Lowest level of a polyomino of 18 squares with repulsive, free and hard walls

· · A B C ·
· D E F G H
I J K L · ·
M N O P · ·
· Q R · · ·

In the union of these 18 unit squares, a particle has the energy ∫|∇ψ|² + ∮αψ², so that ∂ψ/∂n + αψ = 0 on the boundary. Here α = ∞ (hard, ψ = 0) along the left of A; α = 0 (free, or Neumann) along the top of D and the bottom of GH; and α = 1 on every other wall. Bound the lowest eigenvalue λ, in the continuum. Then bound the probabilities of some well-occupied squares.

Bounds, including those on probabilities, are rounded outwards (lower ones down, upper ones up). Gaps and the probabilities' ranges come from the printed bounds.

Along a straight run of squares, the energy per unit probability is at least the lowest level of an interval with the same length and end coefficients.

direction | runs | length | α at the ends | level ≥
along x | ABC | 3 | 1, ∞ | 0.670
along x | DEFGH | 5 | 1, 1 | 0.208
along x | IJKL, MNOP | 4 | 1, 1 | 0.289
along x | QR | 2 | 1, 1 | 0.740
along y | AEKOR | 5 | 1, 1 | 0.208
along y | BFLP | 4 | 1, 1 | 0.289
along y | CG | 2 | 0, 1 | 0.289
along y | DJNQ | 4 | 0, 1 | 0.099
along y | H | 1 | 0, 1 | 0.740
along y | IM | 2 | 1, 1 | 0.740

No square's two runs are cheaper than D's, so slicing gives λ ≥ 0.307.

From above, try a piecewise bilinear ψ with these corner values:

 ·  ·  0  6  8  5  ·
 ·  7  0 13 15  9  4
 5 10 17 19 15 13  7
 8 15 20 19 11  ·  ·
 5 11 16 12  6  ·  ·
 ·  5  8  5  ·  ·  ·

Summed over A to R, ∫|∇ψ|² = (664 + 318 + 312 + 796 + 1252 + 96 + 136 + 256 + 316 + 316 + 24 + 256 + 328 + 246 + 228 + 514 + 394 + 412)/6 = 1144 and ∫ψ² = (1132 + 4128 + 3234 + 2950 + 5998 + 8688 + 6148 + 2578 + 3406 + 8806 + 12666 + 9340 + 3586 + 8772 + 10212 + 5440 + 3796 + 3988)/36 = 2913. The integral of ψ² is 3217/3 where α = 1. So λ ≤ 6649/8739 ≤ 0.7609.

Hersch's method gives each shared edge its own number p, and adds p∫ψ² over that edge to the energy on one side and −p∫ψ² on the other, which changes nothing in total. Each square then separates into intervals with these Robin coefficients at their ends (α at walls), and λ is at least the lowest square's level. The table gives each interval's two coefficients and its ground state, with rounded constants and coordinates measured within the square, and adds up the exact levels, each rounded down.

square | x ends: ground state | y ends: ground state | level ≥
A | (∞, −0.26): sin(1.39x) | (−1.12, 1): cosh(1.13(1−y) + 1.4) | 1.918 − 1.288 = 0.630
B | (0.26, 0.2): cos(0.665x − 0.37) | (−0.39, 1): sin(0.427(1−y) + 0.40) | 0.442 + 0.182 = 0.624
C | (−0.2, 1): cos(0.686x + 0.28) | (−0.41, 1): sin(0.388(1−y) + 0.37) | 0.470 + 0.150 = 0.620
D | (1, 0.05): cos(0.896x − 0.84) | (−0.17, 0): cosh(0.424(1−y)) | 0.802 − 0.181 = 0.621
E | (−0.05, −0.01): cosh(0.246(1−x) − 0.041) | (−0.09, 1.12): cos(0.827y + 0.11) | −0.061 + 0.683 = 0.622
F | (0.01, 0.17): cos(0.414x − 0.024) | (0.1, 0.39): cos(0.673y − 0.15) | 0.171 + 0.452 = 0.623
G | (−0.17, 0.56): cos(0.510x + 0.32) | (0, 0.41): cos(0.600y) | 0.260 + 0.359 = 0.619
H | (−0.56, 1): sinh(0.324(1−x) + 0.34) | (0, 1): cos(0.860y) | −0.105 + 0.740 = 0.635
I | (1, −0.63): sinh(0.481x + 0.52) | (0.09, 1): cos(0.923y − 0.097) | −0.232 + 0.851 = 0.619
J | (0.63, −0.15): cos(0.576x − 0.83) | (0.13, 0.17): cos(0.541y − 0.24) | 0.331 + 0.292 = 0.623
K | (0.15, 0.19): cos(0.575x − 0.26) | (0.21, 0.09): cos(0.538y − 0.37) | 0.330 + 0.289 = 0.619
L | (−0.19, 1): cos(0.696x + 0.27) | (0.27, −0.1): cos(0.368y − 0.63) | 0.484 + 0.135 = 0.619
M | (1, −0.5): 1 + 1.00x | (1, −0.09): cos(0.789y − 0.90) | 0.622
N | (0.5, −0.09): cos(0.566x − 0.72) | (0.54, −0.13): cos(0.546y − 0.78) | 0.320 + 0.298 = 0.618
O | (0.09, 0.34): cos(0.634x − 0.14) | (0.59, −0.21): cos(0.476y − 0.89) | 0.401 + 0.226 = 0.627
P | (−0.34, 1): sin(0.511(1−x) + 0.47) | (1, −0.27): sin(0.607y + 0.55) | 0.261 + 0.368 = 0.629
Q | (1, −0.04): cos(0.830x − 0.88) | (1, −0.54): sinh(0.263y + 0.27) | 0.688 − 0.070 = 0.618
R | (0.04, 1): cos(0.889x − 0.045) | (1, −0.59): sinh(0.398y + 0.42) | 0.790 − 0.159 = 0.631

Hence λ ≥ 0.618, set by N and Q. Subdividing tightens this. Each row below uses the optimal p on its grid for the lower bound, and Rayleigh–Ritz with piecewise biquadratic functions for the upper one. Graded parts grow as 1:3:5:… from both ends.

parts per side | numbers p | functions | lower | upper | gap/upper | time
1 | 25 | 92 | 0.623 | 0.697 | 11% | 10 ms
2 equal | 122 | 328 | 0.640 | 0.688 | 7.0% | 20 ms
4 graded | 532 | 1232 | 0.657 | 0.679 | 3.2% | 60 ms
8 graded | 2216 | 4768 | 0.6662 | 0.6752 | 1.3% | 0.3 s
16 graded | 9040 | 18752 | 0.6700 | 0.6738 | 0.56% | 1.2 s

Add a potential ±v where the ground state has probability P. As a trial state it gives λ(±v) ≤ λ ± vP, so with λ ≤ 0.6738, Hersch's lower bounds on λ(+v) and λ(−v) confine P.

place | v | λ(+v) ≥ | λ(−v) ≥ | proved range of P | best trial state
K | 0.5 | 0.7243 | 0.6039 | 10.1% to 14.0% | 12.0%
J | 0.5 | 0.7089 | 0.6182 | 7.0% to 11.2% | 9.0%
O | 0.5 | 0.7082 | 0.6191 | 6.8% to 11.0% | 8.9%
F | 0.5 | 0.7050 | 0.6207 | 6.2% to 10.7% | 8.3%